A particle in a polyiamond of 28 triangles

·· ·· ·· ·· ·· ▼A ▲B ··
·· ▲C ▼D ▲E ·· ▲F ▼G ▲H
·· ▼I ▲J ▼K ▲L ▼M ▲N ▼O
·· ▲P ▼Q ▲R ▼S ▲T ▼U ··
▲V ▼W ▲X ▼Y ▲Z ▼a ▲b ··

These equilateral triangles of side 1 are joined along their common edges. Bound the lowest eigenvalue λ₁ of the continuum −∇² with hard walls. How much must be known about the higher levels?

Bounds are rounded outwards (lower ones down, upper ones up), and the tabulated levels μ are rounded down and Ritz values up. Gaps come from the printed bounds.

The area is 7√3, so Faber–Krahn gives λ₁ ≥ 1.498. Along the three lattice directions, chord lengths ℓ are at most (5, 4, 4) in L and Y; (4, 4, 4) in J, K, Z and a; (5, 4, 3) in R and S. Each chord costs at least π²/ℓ², |∇ψ|² is 2/3 of the three squared derivatives' sum, and no triangle, listed or not, has a smaller Σ1/ℓ² than the first, so λ₁ ≥ (2π²/3)(1/25 + 1/16 + 1/16) ≥ 1.085.

Crouzeix–Raviart functions are linear on each triangle and match only at edge midpoints. Their lowest level μ obeys μu = 16u − 4s, where s sums u over the other edges of an edge's two triangles. By Collatz–Wielandt, the largest s/u for any positive u on the 33 inner edges bounds μ from below:

edge | u | s | s/u ≤
AB | 3 | 10 | 3.334
BG | 10 | 3 + 18 + 12 = 33 | 3.300
CD | 9 | 15 + 16 = 31 | 3.445
CI | 15 | 9 + 42 = 51 | 3.400
DE | 16 | 9 + 46 = 55 | 3.438
EK | 46 | 16 + 66 + 79 = 161 | 3.500
FG | 18 | 10 + 41 + 12 = 63 | 3.500
FM | 41 | 18 + 75 + 51 = 144 | 3.513
GH | 12 | 10 + 18 + 12 = 40 | 3.334
HO | 12 | 12 + 28 = 40 | 3.334
IJ | 42 | 15 + 66 + 66 = 147 | 3.500
JK | 66 | 46 + 42 + 66 + 79 = 233 | 3.531
JQ | 66 | 42 + 66 + 47 + 77 = 232 | 3.516
KL | 79 | 46 + 66 + 75 + 92 = 279 | 3.532
LM | 75 | 41 + 79 + 92 + 51 = 263 | 3.507
LS | 92 | 79 + 75 + 90 + 80 = 324 | 3.522
MN | 51 | 41 + 75 + 28 + 36 = 180 | 3.530
NO | 28 | 12 + 51 + 36 = 99 | 3.536
NU | 36 | 51 + 28 + 48 = 127 | 3.528
PQ | 47 | 66 + 23 + 77 = 166 | 3.532
PW | 23 | 47 + 13 + 21 = 81 | 3.522
QR | 77 | 66 + 47 + 90 + 69 = 272 | 3.533
RS | 90 | 92 + 77 + 69 + 80 = 318 | 3.534
RY | 69 | 77 + 90 + 37 + 40 = 244 | 3.537
ST | 80 | 92 + 90 + 48 + 53 = 283 | 3.538
TU | 48 | 36 + 80 + 53 = 169 | 3.521
Ta | 53 | 80 + 48 + 34 + 25 = 187 | 3.529
VW | 13 | 23 + 21 = 44 | 3.385
WX | 21 | 23 + 13 + 37 = 73 | 3.477
XY | 37 | 69 + 21 + 40 = 130 | 3.514
YZ | 40 | 69 + 37 + 34 = 140 | 3.500
Za | 34 | 53 + 40 + 25 = 118 | 3.471
ab | 25 | 53 + 34 = 87 | 3.480

So μ ≥ 16 − 4×283/80 = 37/20, from ST. Liu's bound 1/λ₁ ≤ 1/μ + (0.1893h)² allows for what such functions miss on triangles of side h. With h = 1 it gives λ₁ ≥ 1.734. From above, take a continuous piecewise linear ψ with these values on the lattice with h = 1/2, where dots lie on the wall:

                     ·   ·   ·
                       ·   0   ·
         ·   ·   ·       ·   1   ·
       ·   2   3   ·   ·   3   2   ·
     ·   3   6   6   ·   5   5   2   ·
       ·   6  11  12  11   9   4   ·
         ·  11  16  17  13   7   ·
       ·   8  15  18  16   9   ·
     ·   5  11  14  14   9   ·
   ·   2   5   7   8   7   3   ·
 ·   ·   ·   ·   ·   ·   ·   ·   ·

With Σψ² = 3334 and Σψψ′ = 8568 over neighbouring pairs, λ₁ ≤ 32(10002 − 8568)/(10002 + 8568) ≤ 2.472. On finer meshes, the same two methods give:

h | edges | μ | lower | upper | gap/upper | time
1/2 | 150 | 2.127 | 2.087 | 2.460 | 15% | 7 ms
1/4 | 636 | 2.209 | 2.198 | 2.326 | 5.5% | 10 ms
1/8 | 2616 | 2.240 | 2.237 | 2.284 | 2.1% | 40 ms
1/16 | 10608 | 2.252 | 2.251 | 2.269 | 0.79% | 0.4 s (also bounding λ₂ to λ₅)

The finest mesh also proves λ₂ ≥ ρ = 4.65. For a normalized trial state u of energy Λ < ρ and a field σ with div σ = −Λu, let η² = ∫|σ − ∇u|². Lehmann–Goerisch gives 1/λ₁ ≤ 1/Λ + ρη²/(Λ²(ρ − Λ)).

degree | triangles | η² | lower | upper Λ | gap/upper | time
2 | 112 | 0.0306 | 2.223 | 2.282 | 2.6% | 10 ms
4 | 112 | 0.0076 | 2.250 | 2.265 | 0.66% | 10 ms
2 | 200, graded | 0.0045 | 2.2552 | 2.2640 | 0.39% | 10 ms
4 | 288, graded | 3.62×10⁻⁵ | 2.259972 | 2.2600434 | 0.0032% | 30 ms

Keep degree 4 without grading, whose lowest Ritz values are 2.265, 4.669, 5.394 and 6.819. With n states, ρ must bound level n + 1 and exceed the n-th of these.

n | source of ρ | ρ | λ₁ ≥ | gap/2.265
1 | two equal discs (Krahn–Szegő) | 2.99 | 2.233 | 1.4%
1 | h = 1/2 | 4.30 | 2.248 | 0.75%
1 | h = 1/4 | 4.55 | 2.249 | 0.71%
1 | h = 1/16 | 4.65 | 2.250 | 0.66%
2 | h = 1/16 | 5.37 | 2.251 | 0.62%
4 | h = 1/16 | 8.71 | 2.254 | 0.49%